The curvature of the energy in N for the spin-1/2 XXZ model on a graph of six sites and eight bonds

The bonds ⟨ij⟩ are 1–2, 1–3, 2–3, 2–4, 3–4, 4–5, 4–6, 5–6. H = Σ J [Δ SᵢᶻSⱼᶻ − SᵢˣSⱼˣ − SᵢʸSⱼʸ], in the sector whose total Sᶻ is N below its maximum. With E(N) the lowest eigenvalue, is G = E(N + 1) + E(N − 1) − 2E(N) positive?
  (a) N = 3; J = 4 on 5–6, 16 on 1–2, 1–3 and 8 elsewhere; Δ = 1
  (b) N = 3; J = 4 on 2–4, 3–4 and 8 elsewhere; Δ = 1

Bounds are rounded outwards (lower ones down, upper ones up). Percentages come from the rounded numbers as printed.

(a) Take N = 2. No off-diagonal element is positive, so by Perron–Frobenius some ground state is nonnegative and has every symmetry. Up to the site permutations (2 3) and (5 6), the amplitudes (with their weights) are ψ₁ on ↓↓↑↑↑↑ (2), ψ₂ on ↓↑↑↓↑↑ (1), ψ₃ on ↓↑↑↑↓↑ (2), ψ₄ on ↑↓↓↑↑↑ (1), ψ₅ on ↑↓↑↓↑↑ (2), ψ₆ on ↑↓↑↑↓↑ (4), ψ₇ on ↑↑↑↓↓↑ (2), ψ₈ on ↑↑↑↑↓↓ (1). The weight w counts the configurations that share an amplitude. H is symmetric for the squared norm Σ wψ², and ⟨H⟩ = Σ wψ(Hψ)/Σ wψ². On the amplitudes, H acts as
  (Hψ)₁ = −ψ₁ − 4ψ₂ − 8ψ₄
  (Hψ)₂ = −8ψ₁ − 13ψ₂ − 8ψ₃ − 16ψ₅
  (Hψ)₃ = −4ψ₂ − 5ψ₃ − 16ψ₆
  (Hψ)₄ = −16ψ₁ − 5ψ₄ − 8ψ₅
  (Hψ)₅ = −8ψ₂ − 4ψ₄ − 9ψ₅ − 8ψ₆
  (Hψ)₆ = −8ψ₃ − 4ψ₅ − 9ψ₆ − 4ψ₇
  (Hψ)₇ = −8ψ₆ + 3ψ₇ − 4ψ₈
  (Hψ)₈ = −8ψ₇ + 11ψ₈
For any positive ψ, the lowest level is a weighted average of the entry-by-entry ratios Hψ/ψ, as the overlap of ψ with that nonnegative ground state shows. So the least ratio is a lower bound (Barta), while ⟨H⟩ is an upper bound. ψ = (8, 30, 12, 12, 19, 10, 3, 1) gives Hψ = (−224, −854, −340, −340, −539, −274, −75, −13), with ratios of about −28, −28.47, −28.33, −28.33, −28.37, −27.4, −25, −13. The least gives E(2) ≥ −427/15 ≥ −28.4667, and ⟨H⟩ = (−3584 − 25620 − 8160 − 4080 − 20482 − 10960 − 450 − 13)/(128 + 900 + 288 + 144 + 722 + 400 + 18 + 1) ≤ −28.2003.

Take N = 3. The amplitudes (with their weights) are ψ₁ on ↓↓↓↑↑↑ (1), ψ₂ on ↓↓↑↓↑↑ (2), ψ₃ on ↓↓↑↑↓↑ (4), ψ₄ on ↓↑↑↓↓↑ (2), ψ₅ on ↓↑↑↑↓↓ (1), ψ₆ on ↑↓↓↓↑↑ (1), ψ₇ on ↑↓↓↑↓↑ (2), ψ₈ on ↑↓↑↓↓↑ (4), ψ₉ on ↑↓↑↑↓↓ (2), ψ₁₀ on ↑↑↑↓↓↓ (1). Now
  (Hψ)₁ = 11ψ₁ − 8ψ₂
  (Hψ)₂ = −4ψ₁ − 9ψ₂ − 8ψ₃ − 8ψ₆
  (Hψ)₃ = −4ψ₂ − 9ψ₃ − 4ψ₄ − 8ψ₇
  (Hψ)₄ = −8ψ₃ − 13ψ₄ − 4ψ₅ − 16ψ₈
  (Hψ)₅ = −8ψ₄ − 5ψ₅ − 16ψ₉
  (Hψ)₆ = −16ψ₂ − 5ψ₆ − 8ψ₇
  (Hψ)₇ = −16ψ₃ − 4ψ₆ − 13ψ₇ − 8ψ₈
  (Hψ)₈ = −8ψ₄ − 4ψ₇ − 9ψ₈ − 4ψ₉
  (Hψ)₉ = −8ψ₅ − 8ψ₈ − 9ψ₉ − 4ψ₁₀
  (Hψ)₁₀ = −8ψ₉ + 11ψ₁₀
ψ = (4, 19, 25, 39, 24, 24, 39, 25, 19, 4) gives Hψ = (−108, −579, −769, −1203, −736, −736, −1203, −769, −579, −108), with ratios of about −27, −30.47, −30.76, −30.85, −30.67, −30.67, −30.85, −30.76, −30.47, −27. The least gives E(3) ≥ −401/13 ≥ −30.8462, and ⟨H⟩ = (−432 − 22002 − 76900 − 93834 − 17664 − 17664 − 93834 − 76900 − 22002 − 432)/(16 + 722 + 2500 + 3042 + 576 + 576 + 3042 + 2500 + 722 + 16) ≤ −30.7514.

Take N = 4. The amplitudes (with their weights) are ψ₁ on ↓↓↓↓↑↑ (1), ψ₂ on ↓↓↓↑↓↑ (2), ψ₃ on ↓↓↑↓↓↑ (4), ψ₄ on ↓↓↑↑↓↓ (2), ψ₅ on ↓↑↑↓↓↓ (1), ψ₆ on ↑↓↓↓↓↑ (2), ψ₇ on ↑↓↓↑↓↓ (1), ψ₈ on ↑↓↑↓↓↓ (2). Now
  (Hψ)₁ = 11ψ₁ − 8ψ₂
  (Hψ)₂ = −4ψ₁ + 3ψ₂ − 8ψ₃
  (Hψ)₃ = −4ψ₂ − 9ψ₃ − 4ψ₄ − 8ψ₆
  (Hψ)₄ = −8ψ₃ − 9ψ₄ − 4ψ₅ − 8ψ₇
  (Hψ)₅ = −8ψ₄ − 5ψ₅ − 16ψ₈
  (Hψ)₆ = −16ψ₃ − 5ψ₆ − 4ψ₇
  (Hψ)₇ = −16ψ₄ − 8ψ₆ − 13ψ₇ − 8ψ₈
  (Hψ)₈ = −8ψ₅ − 4ψ₇ − ψ₈
ψ = (1, 3, 10, 19, 12, 12, 30, 8) gives Hψ = (−13, −75, −274, −539, −340, −340, −854, −224), with ratios of about −13, −25, −27.4, −28.37, −28.33, −28.33, −28.47, −28. The least gives E(4) ≥ −427/15 ≥ −28.4667, and ⟨H⟩ = (−13 − 450 − 10960 − 20482 − 4080 − 8160 − 25620 − 3584)/(1 + 18 + 400 + 722 + 144 + 288 + 900 + 128) ≤ −28.2003.

Hence G ≥ −28.4667 − 28.4667 − 2·(−30.7514) = 4.5694 and G ≤ −28.2003 − 28.2003 − 2·(−30.8462) = 5.2918, a range of 14% of the uncertified numerical value 5.074. So G > 0, and at any chemical potential μ strictly between −2.2847 and 2.2847, E − μN is lower at N = 3 than at 2 or 4.

(b) Take N = 2. Up to the site permutations (2 3) and (5 6), the amplitudes (with their weights) are ψ₁ on ↓↓↑↑↑↑ (2), ψ₂ on ↓↑↑↓↑↑ (1), ψ₃ on ↓↑↑↑↓↑ (2), ψ₄ on ↑↓↓↑↑↑ (1), ψ₅ on ↑↓↑↓↑↑ (2), ψ₆ on ↑↓↑↑↓↑ (4), ψ₇ on ↑↑↑↓↓↑ (2), ψ₈ on ↑↑↑↑↓↓ (1). Now
  (Hψ)₁ = −2ψ₂ − 4ψ₄
  (Hψ)₂ = −4ψ₁ − 6ψ₂ − 8ψ₃ − 8ψ₅
  (Hψ)₃ = −4ψ₂ − 6ψ₃ − 8ψ₆
  (Hψ)₄ = −8ψ₁ + 2ψ₄ − 4ψ₅
  (Hψ)₅ = −4ψ₂ − 2ψ₄ − 8ψ₅ − 8ψ₆
  (Hψ)₆ = −4ψ₃ − 4ψ₅ − 12ψ₆ − 2ψ₇
  (Hψ)₇ = −4ψ₆ − 2ψ₇ − 4ψ₈
  (Hψ)₈ = −8ψ₇ + 6ψ₈
ψ = (5, 29, 22, 7, 27, 25, 6, 2) gives Hψ = (−86, −586, −448, −134, −546, −508, −120, −36), with ratios of about −17.2, −20.21, −20.36, −19.14, −20.22, −20.32, −20, −18. The least gives E(2) ≥ −224/11 ≥ −20.3637, and ⟨H⟩ = (−860 − 16994 − 19712 − 938 − 29484 − 50800 − 1440 − 72)/(50 + 841 + 968 + 49 + 1458 + 2500 + 72 + 4) ≤ −20.2457.

Take N = 3. The amplitudes (with their weights) are ψ₁ on ↓↓↓↑↑↑ (1), ψ₂ on ↓↓↑↓↑↑ (2), ψ₃ on ↓↓↑↑↓↑ (4), ψ₄ on ↓↑↑↓↓↑ (2), ψ₅ on ↓↑↑↑↓↓ (1), ψ₆ on ↑↓↓↓↑↑ (1), ψ₇ on ↑↓↓↑↓↑ (2), ψ₈ on ↑↓↑↓↓↑ (4), ψ₉ on ↑↓↑↑↓↓ (2), ψ₁₀ on ↑↑↑↓↓↓ (1). Now
  (Hψ)₁ = 10ψ₁ − 4ψ₂
  (Hψ)₂ = −2ψ₁ − 8ψ₂ − 8ψ₃ − 4ψ₆
  (Hψ)₃ = −4ψ₂ − 12ψ₃ − 2ψ₄ − 4ψ₇
  (Hψ)₄ = −4ψ₃ − 10ψ₄ − 4ψ₅ − 8ψ₈
  (Hψ)₅ = −8ψ₄ − 2ψ₅ − 8ψ₉
  (Hψ)₆ = −8ψ₂ − 2ψ₆ − 8ψ₇
  (Hψ)₇ = −8ψ₃ − 4ψ₆ − 10ψ₇ − 4ψ₈
  (Hψ)₈ = −4ψ₄ − 2ψ₇ − 12ψ₈ − 4ψ₉
  (Hψ)₉ = −4ψ₅ − 8ψ₈ − 8ψ₉ − 2ψ₁₀
  (Hψ)₁₀ = −4ψ₉ + 10ψ₁₀
ψ = (3, 22, 28, 34, 22, 22, 34, 28, 22, 3) gives Hψ = (−58, −494, −628, −764, −492, −492, −764, −628, −494, −58), with ratios of about −19.33, −22.45, −22.43, −22.47, −22.36, −22.36, −22.47, −22.43, −22.45, −19.33. The least gives E(3) ≥ −382/17 ≥ −22.4706, and ⟨H⟩ = (−174 − 21736 − 70336 − 51952 − 10824 − 10824 − 51952 − 70336 − 21736 − 174)/(9 + 968 + 3136 + 2312 + 484 + 484 + 2312 + 3136 + 968 + 9) = −7382/329 ≤ −22.4376.

Take N = 4. The amplitudes (with their weights) are ψ₁ on ↓↓↓↓↑↑ (1), ψ₂ on ↓↓↓↑↓↑ (2), ψ₃ on ↓↓↑↓↓↑ (4), ψ₄ on ↓↓↑↑↓↓ (2), ψ₅ on ↓↑↑↓↓↓ (1), ψ₆ on ↑↓↓↓↓↑ (2), ψ₇ on ↑↓↓↑↓↓ (1), ψ₈ on ↑↓↑↓↓↓ (2). Now
  (Hψ)₁ = 6ψ₁ − 8ψ₂
  (Hψ)₂ = −4ψ₁ − 2ψ₂ − 4ψ₃
  (Hψ)₃ = −2ψ₂ − 12ψ₃ − 4ψ₄ − 4ψ₆
  (Hψ)₄ = −8ψ₃ − 8ψ₄ − 2ψ₅ − 4ψ₇
  (Hψ)₅ = −4ψ₄ + 2ψ₅ − 8ψ₈
  (Hψ)₆ = −8ψ₃ − 6ψ₆ − 4ψ₇
  (Hψ)₇ = −8ψ₄ − 8ψ₆ − 6ψ₇ − 4ψ₈
  (Hψ)₈ = −4ψ₅ − 2ψ₇
ψ = (2, 6, 25, 27, 7, 22, 29, 5) gives Hψ = (−36, −120, −508, −546, −134, −448, −586, −86), with ratios of about −18, −20, −20.32, −20.22, −19.14, −20.36, −20.21, −17.2. The least gives E(4) ≥ −224/11 ≥ −20.3637, and ⟨H⟩ = (−72 − 1440 − 50800 − 29484 − 938 − 19712 − 16994 − 860)/(4 + 72 + 2500 + 1458 + 49 + 968 + 841 + 50) ≤ −20.2457.

Hence G ≥ −20.3637 − 20.3637 − 2·(−22.4376) = 4.1478 and G ≤ −20.2457 − 20.2457 − 2·(−22.4706) = 4.4498, a range of 6.9% of the numerical value 4.372. So G > 0, and at any chemical potential μ strictly between −2.0739 and 2.0739, E − μN is lower at N = 3 than at 2 or 4.